Quenched free energy of a disordered mixture of dimers and trimers on a chain

Rods of two and three sites cover part of an infinite chain without overlapping. A step adds a site, with weight u if a dimer starts there, v if a trimer does, or w if it is empty. Steps are independently of type A with (u, w) = (3, 1) or B with (u, w) = (1, 3), with probabilities 3/4 and 1/4, and v = 1 throughout. Bound γ = lim ⟨ln Z⟩/N = −βf per step.

Bounds are rounded outwards (lower ones down, upper ones up), and the gaps between them come from the printed numbers.

The state is how many further sites are already covered, 0, 1 or 2. From the old state (row) to the new (column), the transfer matrices are A = [1 3 1; 1 0 0; 0 1 0] and B = [3 1 1; 1 0 0; 0 1 0].

By Jensen, averaging Z itself bounds γ from above: (3/4)A + (1/4)B = [3 5 2; 2 0 0; 0 2 0]/2 has the characteristic polynomial 2λ³ − 3λ² − 5λ − 2 and top eigenvalue 2.6064, so γ ≤ 0.9580. Multiplying each type's matrix by some c > 0 only adds ⟨ln c⟩ to γ, but can improve this annealed bound (Morita). Annealing shifts the types' frequencies to 0.690 and 0.310, and c = (4, 3) counters that. It gives [21 39 15; 15 0 0; 0 15 0]/4, with eigenvalue 9.6203, and subtracting (3/4) ln 4 + (1/4) ln 3 leaves γ ≤ 0.9496. Such weights on runs of 2, 3 and 4 steps give 0.949309, 0.9492596 and 0.9492526. From below, ln Z is convex in the entries' logarithms, so each entry may be replaced by its geometric mean: [1.31607 2.27951 1; 1 0 0; 0 1 0] has eigenvalue 2.4257, and γ ≥ 0.8861.

End the product of matrices with the column e = (3, 1, 1), which doesn't change γ. A step M after the k steps W multiplies Z by a weighted mean of the ratios of WMe's components to We's, whatever came earlier. So the mean logarithms of the least and greatest ratio bound γ.
k = 0: Ae = (7, 3, 1): 1 to 3; Be = (11, 3, 1): 1 to 11/3. So ln 1 ≤ γ ≤ (3/4) ln 3 + (1/4) ln(11/3), or 0.000 ≤ γ ≤ 1.149.
k = 1: AAe = (17, 7, 3): 7/3 to 3; ABe = (21, 11, 3): 3 to 11/3; BAe = (25, 7, 3): 25/11 to 3; BBe = (37, 11, 3): 3 to 11/3. So (9/16) ln(7/3) + (1/4) ln 3 + (3/16) ln(25/11) ≤ γ ≤ (3/4) ln 3 + (1/4) ln(11/3), or 0.905 ≤ γ ≤ 1.149.
k = 2: AAAe = (41, 17, 7): 7/3 to 17/7; AABe = (57, 21, 11): 3 to 11/3; ABAe = (49, 25, 7): 25/11 to 7/3; ABBe = (73, 37, 11): 37/11 to 11/3; BAAe = (61, 17, 7): 7/3 to 61/25; BABe = (77, 21, 11): 3 to 11/3; BBAe = (85, 25, 7): 25/11 to 7/3; BBBe = (125, 37, 11): 37/11 to 11/3. So 0.912 ≤ γ ≤ 0.984.
k = 3: AAAAe = (99, 41, 17): 41/17 to 17/7; AAABe = (131, 57, 21): 3 to 57/17; AABAe = (131, 49, 25): 25/11 to 7/3; AABBe = (195, 73, 37): 37/11 to 73/21; ABAAe = (119, 61, 17): 17/7 to 61/25; ABABe = (151, 77, 21): 3 to 151/49; ABBAe = (167, 85, 25): 25/11 to 85/37; ABBBe = (247, 125, 37): 37/11 to 247/73; BAAAe = (147, 41, 17): 147/61 to 17/7; BAABe = (203, 57, 21): 3 to 57/17; BABAe = (179, 49, 25): 25/11 to 7/3; BABBe = (267, 73, 37): 37/11 to 73/21; BBAAe = (207, 61, 17): 17/7 to 61/25; BBABe = (263, 77, 21): 3 to 263/85; BBBAe = (287, 85, 25): 25/11 to 85/37; BBBBe = (423, 125, 37): 37/11 to 423/125. So 0.931 ≤ γ ≤ 0.959.

Gaps are relative to the plain annealed bound's excess over the last row's midpoint, 0.0087.
k | sequences | γ ≥ | γ ≤ | gap | time
3 | 16 | 0.931 | 0.959 | 322% | <0.01 s
4 | 32 | 0.9466 | 0.9558 | 106% | <0.01 s
5 | 64 | 0.9470 | 0.9502 | 37% | <0.01 s
6 | 128 | 0.9488 | 0.9501 | 15% | <0.01 s
7 | 256 | 0.94900 | 0.94940 | 4.6% | <0.01 s
8 | 512 | 0.94919 | 0.94934 | 1.7% | <0.01 s
10 | 2,048 | 0.949243 | 0.949261 | 0.21% | 0.01 s
12 | 8,192 | 0.9492503 | 0.9492525 | 0.025% | 0.05 s
14 | 32,768 | 0.94925122 | 0.94925149 | 0.0031% | 0.2 s

The periodic chain AABA = [21 52 16; 8 19 6; 4 10 3] grows at 0.9431 per step, below γ. Long pure stretches, with eigenvalues 1 + √2 and 3.3830, give 0.9657, above γ.